⁵²Fe in the s1/2–d3/2–f7/2 shell model with pairing and quadrupole forces, spin 4

⁵²Fe is modelled as twelve protons and twelve neutrons outside an inert ²⁸Si core, in the finite basis of the orbits 1s1/2, 0d3/2 and 0f7/2 at ε = 0, 1.3 and 3.6 MeV. They interact only through isovector pairing of time-reversed states, with G = 0.6 MeV (so that a J = 0 pair in one orbit gains (j + ½)G), and the force −0.25 MeV·(r₁r₂/b²)² P₂(cos θ₁₂) between distinct nucleons, for oscillator orbitals of length b. Bound E, the lowest of the 151 levels with spin I = 4 and either parity.

Bounds are rounded outwards (lower ones down, upper ones up). Gaps come from the printed numbers.

Some diagonal elements of the interaction V, in MeV:
d3/2–d3/2, J = 0…3: −1.81, −0.12, 0.37, −0.12
d3/2–f7/2, J = 2…5: −0.56, 0.19, 0.49, −0.26 (T = 0) and −0.56, 0.19, 0.49, −0.26 (T = 1)
f7/2–f7/2, J = 0…7: −3.61, −0.98, −0.56, −0.06, 0.40, 0.63, 0.40, −0.56
Between J = 0 pairs in s1/2, d3/2, f7/2, V ≈ [−0.60, −1.56, −1.20; −1.56, −1.81, −1.70; −1.20, −1.70, −3.61].

Average over all determinants of protons (s1/2)² (d3/2)⁴ (f7/2)⁶, neutrons (s1/2)² (d3/2)⁴ (f7/2)⁶. Pair counts times means of the unrounded V, isospin 0 then 1, are 3·0 + 3·(−0.60000) for s1/2–s1/2, 8·(−0.25000) + 24·0.25000 for s1/2–d3/2, 10·(−0.12250) + 18·0.00417 for d3/2–d3/2 and 20.25·(−0.13393) + 45.75·0.08648 for f7/2–f7/2, with a mean of 0 for the other 144 pairs. With Σε = 53.6, this centroid, taken without regard to spin, is 55.89.

H is the sum over 276 pairs of V + (ε₁ + ε₂)/23, whose lowest eigenvalues, with their (J, T), are at least −5.139 (0⁺, 1), −0.997 (1⁺, 0), −0.953 (0⁺, 1) and −0.663 (1⁺, 0). So E ≥ 276·(−5.139) ≥ −1418.37.

Minimizing ⟨H⟩ over two-body density matrices that obey necessary conditions gives a lower bound. Coupled to good angular momentum, the matrix has 47 entries, with ⟨I²⟩ = 20 (which fixes the spin only on average). D, Q and G require ⟨O†O⟩ ≥ 0 for O = aa, a†a† and a†a, and T1 and T2 require ⟨O†O + OO†⟩ ≥ 0 for a†a†a† and a†a†a, in blocks labelled by the rank, parity and isospin of O. Where a row's optimum clearly violates a block not yet imposed, one is named.
conditions | blocks, largest size | E ≥ | gap | violated eigenvalue | time
D | 18, 4 | −925.33 | 18241% | G(1⁺, 0): −29 | 30 ms
DQ | 36, 4 | 36.86 | 256% | G(1⁺, 0): −0.17 | 50 ms
DG | 42, 5 | 35.33 | 284% | Q(5⁺, 0): −0.15 | 70 ms
DQG | 60, 5 | 44.78 | 108% | T2(9/2⁻, 1/2): −0.070 | 80 ms
+T1 | 93, 13 | 44.78 | 108% | T2(9/2⁻, 1/2): −0.070 | 0.1 s
+T2 | 132, 38 | 46.54 | 75% | – | 0.8 s
From above, diagonalization in the better parity sector (251 states, 0.2 s) gives 50.54. So 46.54 ≤ E ≤ 50.54 MeV, with the lower bound from the +T2 row, whose own certificate isn't printed. Gaps to that upper bound are shares of 5.35 MeV, the trial state's gain below the centroid.

In the trial state, the DQG certificate's squares make up its gap of 5.76 MeV (G 87%, Q 13%). Of its 24 G blocks, these matter most. Listed, from unrounded values, are the lowest eigenvalue at the DQ optimum, the MeV lost if the block is dropped, its squares' value in the trial state, and the main transitions in its leading square.
block | eigenvalue | loss | value | transitions
(0⁺, 1) | 0.02 | 0.42 | 0.02 | 77% f7/2→f7/2, 13% d3/2→d3/2, 10% s1/2→s1/2
(5⁺, 0) | −0.11 | 0.35 | 0.61 | 100% f7/2→f7/2
(3⁺, 0) | −0.17 | 0.29 | 2.07 | 98% f7/2→f7/2
(4⁻, 0) | −0.14 | 0.17 | 0.25 | 89% f7/2→s1/2, 7% s1/2→f7/2
(1⁺, 1) | −0.12 | 0.16 | 0.84 | 99% f7/2→f7/2
(3⁻, 0) | −0.14 | 0.16 | 0.20 | 92% f7/2→s1/2, 8% s1/2→f7/2
(1⁺, 0) | −0.17 | 0.15 | 0.02 | 66% d3/2→d3/2, 31% s1/2→s1/2
(5⁻, 0) | −0.14 | 0.11 | 0.15 | 86% f7/2→d3/2, 14% d3/2→f7/2

The orbits' occupations (uncertified), and the number of pairs in the fullest J = 0 isotriplet:
optimum | s1/2 | d3/2 | f7/2 | pairs
DQ | 3.74 | 7.34 | 12.92 | 5.94
DQG | 3.93 | 7.72 | 12.35 | 3.97
+T1 | 3.93 | 7.72 | 12.35 | 3.97
+T2 | 3.94 | 7.76 | 12.30 | 3.68
diagonalization | 3.97 | 7.90 | 12.13 | 3.12

The lowest level of each of these spins, with the same H, has these two lower bounds and upper bound:
I | DQG | +T2 | E ≤
0 | 44.53 | 45.54 | 45.78
2 | 44.54 | 45.78 | 48.68
4 | 44.78 | 46.54 | 50.54
6 | 45.66 | 47.82 | 50.82
8 | 47.35 | 49.60 | 55.20
10 | 50.49 | 52.07 | 56.09
These figures can't order I = 2 against I = 0. Above the I = 0 level, I = 4 lies at 0.76 to 5.00, I = 6 lies at 2.04 to 5.28 and I = 8 lies at 3.82 to 9.66 MeV, and I = 10 lies above it too. A mixture of the I = 0 and 10 trial states has the same ⟨I²⟩ as I = 4 and an energy of at most 47.66, so no further positivity condition could lift that spin's bound above that energy.